Twelve strictly correlated electrons in a dome-shaped dot

In the continuous plane, twelve electrons have a density ρ ∝ (1 − r²/4) for r < 2. Pairs at distance d repel with w = 1/d − 1/√(d² + 4). V is the least mean repulsion of any plan, a joint distribution of the 12 positions with density ρ.

Bounds on V are rounded outwards (lower ones down, upper ones up), and percentages come from the printed numbers unless stated otherwise.

A first bound uses only ∫r²ρ = 12·(4/3) = 16. As Σ_{i<j} d² = 12Σ|r_i|² − |Σr_i|², the mean d² of the 66 pairs is at most (2/11)·16 ≈ 2.91, and since w is falling and convex in d², V is at least 66 times w at that d²: V ≥ 13.5.

Upper bounds. The mean number N(r) within r is 1, 2, … at r = 0.413, 0.590, 0.732, 0.857, 0.972, 1.08, 1.19, 1.30, 1.41, 1.54, 1.69. Cut ρ into 2400 thin annuli of equal weight, deal them into 200 equally likely configurations, optimize each one's angles and rotate it at random. Placing electrons at N(r) = t, 1 + t, 2 + t, … for 0 < t < 1 gives V ≤ 23.296, the zigzag t, 2 − t, 2 + t, 4 − t, 4 + t, … gives 23.196, and annealing the deal gives 23.163 (10 s).

Lower bounds. Suppose w ≥ g = u(r) + u(r′) + Σ_{l≤L} K_l(r, r′) cos lθ at all radii and mutual angles θ, where each kernel K_l is positive semidefinite. Summed over all pairs and self-pairs, its term is a sum of squared multipole moments, which average at least those of ρ (zero for l > 0). So V ≥ 11∫ρu + ½∬ρρK₀ − ½Σ∫ρK_l(r, r). A semidefinite program finds g in 20 radial splines, and interval arithmetic checks it everywhere, lowering it slightly where needed. Gaps to the best plan are relative to its repulsion:
L | unknowns | V ≥ | gap | time | g at r = r′ = 1.1
0 | 210 | 11.266 | 51% | 4 s | 0.118
1 | 420 | 17.977 | 22% | 7 s | 0.245 + 0.196 cos θ
2 | 630 | 21.055 | 9.1% | 6 s | 0.344 + 0.346 cos θ + 0.121 cos 2θ
3 | 840 | 22.396 | 3.3% | 8 s | 0.415 + 0.457 cos θ + 0.206 cos 2θ + 0.071 cos 3θ
4 | 1050 | 22.914 | 1.1% | 8 s | 0.463 + 0.534 cos θ + 0.268 cos 2θ + 0.118 cos 3θ + 0.038 cos 4θ
6 | 1470 | 23.114 | 0.21% | 10 s | 0.506 + 0.602 cos θ + 0.325 cos 2θ + 0.162 cos 3θ + 0.073 cos 4θ + 0.026 cos 5θ + 0.005 cos 6θ
8 | 1890 | 23.115 | 0.21% | 11 s | 0.506 + 0.603 cos θ + 0.326 cos 2θ + 0.163 cos 3θ + 0.073 cos 4θ + 0.026 cos 5θ + 0.005 cos 6θ
Terms of g under 0.0005 in size are left out.

So 23.115 ≤ V ≤ 23.163. What follows is uncertified. In the best plan, multipole fluctuations account for 5% of the unrounded gap (l = 0), 7% (l = 1), 15% (l = 2), 6% (l = 3), 6% (l = 4) and 3% (l = 5). The rest is any other l, w − g on the plan's pairs, and discretization.

The bound's derivative approximates the Kantorovich potential v = δV/δρ; a trap −v would balance the repulsion. The last three columns are averages over the best plan, for an electron at r and for the count within r:
r | N(r) | ρ | v − v(1.9) | outward force | distance to nearest neighbour | count's variance
0.18 | 0.19 | 1.9 | 4.80 | 0.73 | 0.75 | 0.16
0.32 | 0.61 | 1.9 | 4.65 | 1.4 | 0.78 | 0.24
0.56 | 1.81 | 1.8 | 4.22 | 2.3 | 0.75 | 0.30
0.73 | 2.98 | 1.7 | 3.78 | 2.8 | 0.80 | 0.33
0.88 | 4.20 | 1.5 | 3.32 | 3.4 | 0.77 | 0.21
1 | 5.25 | 1.4 | 2.90 | 3.7 | 0.79 | 1.40
1.1 | 6.16 | 1.3 | 2.52 | 3.9 | 0.80 | 0.32
1.3 | 8.00 | 1.1 | 1.77 | 3.6 | 0.89 | 0.38
1.4 | 8.88 | 0.97 | 1.42 | 3.4 | 0.89 | 1.03
1.6 | 10.44 | 0.69 | 0.776 | 2.9 | 0.97 | 0.32
1.8 | 11.57 | 0.36 | 0.237 | 2.4 | 1.1 | 0.35
1.9 | 11.89 | 0.19 | 0 | 2.2 | 1.1 | 0.10

How closely the rounded series for g follow w at r = r′ = 1.1 (rounded and not yet lowered, they can slightly exceed it):
θ | w | L = 1 | L = 2 | L = 4 | L = 8
15° | 2.987 | 0.434 | 0.783 | 1.313 | 1.529
30° | 1.275 | 0.415 | 0.704 | 1.040 | 1.127
45° | 0.727 | 0.384 | 0.589 | 0.719 | 0.726
60° | 0.471 | 0.343 | 0.457 | 0.459 | 0.463
75° | 0.331 | 0.296 | 0.329 | 0.305 | 0.326
90° | 0.248 | 0.245 | 0.223 | 0.233 | 0.248
105° | 0.196 | 0.194 | 0.150 | 0.195 | 0.194
120° | 0.163 | 0.147 | 0.111 | 0.161 | 0.160
150° | 0.128 | 0.075 | 0.105 | 0.116 | 0.128
180° | 0.118 | 0.049 | 0.119 | 0.117 | 0.118

Each program's dual is a relaxed pair distribution. In any plan 12 + 2⟨Σ_{i<j} cos lθ⟩ is a mean square, but these distributions need to keep it nonnegative only for l ≤ L:
l | L = 1 | L = 2 | L = 4 | L = 8 | plan
1 | 0.6 | 0.04 | 0.2 | 0.2 | 0.2
2 | −115 | 1.7 | 0.2 | 0.3 | 0.3
3 | 44 | −104 | 3 | 0.9 | 0.6
4 | 125 | 53 | 6 | 9 | 9
5 | −36 | 23 | −61 | 2.9 | 1.8
6 | −82 | 102 | 72 | 1.0 | 1.1

Some of the plan's configurations, as radii and angles from the outermost, with their repulsion before rounding:
1.7 at 0°, 1.7 at 110°, 1.5 at 293°, 1.5 at 174°, 1.4 at 233°, 0.96 at 77°, 0.94 at 30°, 0.85 at 332°, 0.83 at 134°, 0.72 at 269°, 0.67 at 200°, 0.13 at 47°: repulsion 22.6
1.6 at 0°, 1.6 at 151°, 1.6 at 76°, 1.4 at 255°, 1.2 at 209°, 1.2 at 301°, 0.94 at 40°, 0.93 at 110°, 0.75 at 342°, 0.73 at 169°, 0.52 at 256°, 0.23 at 73°: repulsion 23.1
1.9 at 0°, 1.4 at 77°, 1.4 at 152°, 1.4 at 296°, 1.4 at 201°, 1.2 at 246°, 1.0 at 35°, 0.89 at 114°, 0.88 at 340°, 0.57 at 183°, 0.51 at 278°, 0.29 at 59°: repulsion 23.2
1.8 at 0°, 1.6 at 171°, 1.4 at 264°, 1.3 at 85°, 1.2 at 309°, 1.1 at 220°, 1.1 at 42°, 1.0 at 128°, 0.74 at 352°, 0.65 at 178°, 0.46 at 269°, 0.34 at 80°: repulsion 23.5
1.9 at 0°, 1.6 at 179°, 1.3 at 268°, 1.3 at 90°, 1.2 at 313°, 1.1 at 45°, 1.1 at 134°, 1.1 at 225°, 0.79 at 359°, 0.59 at 179°, 0.43 at 278°, 0.39 at 79°: repulsion 23.4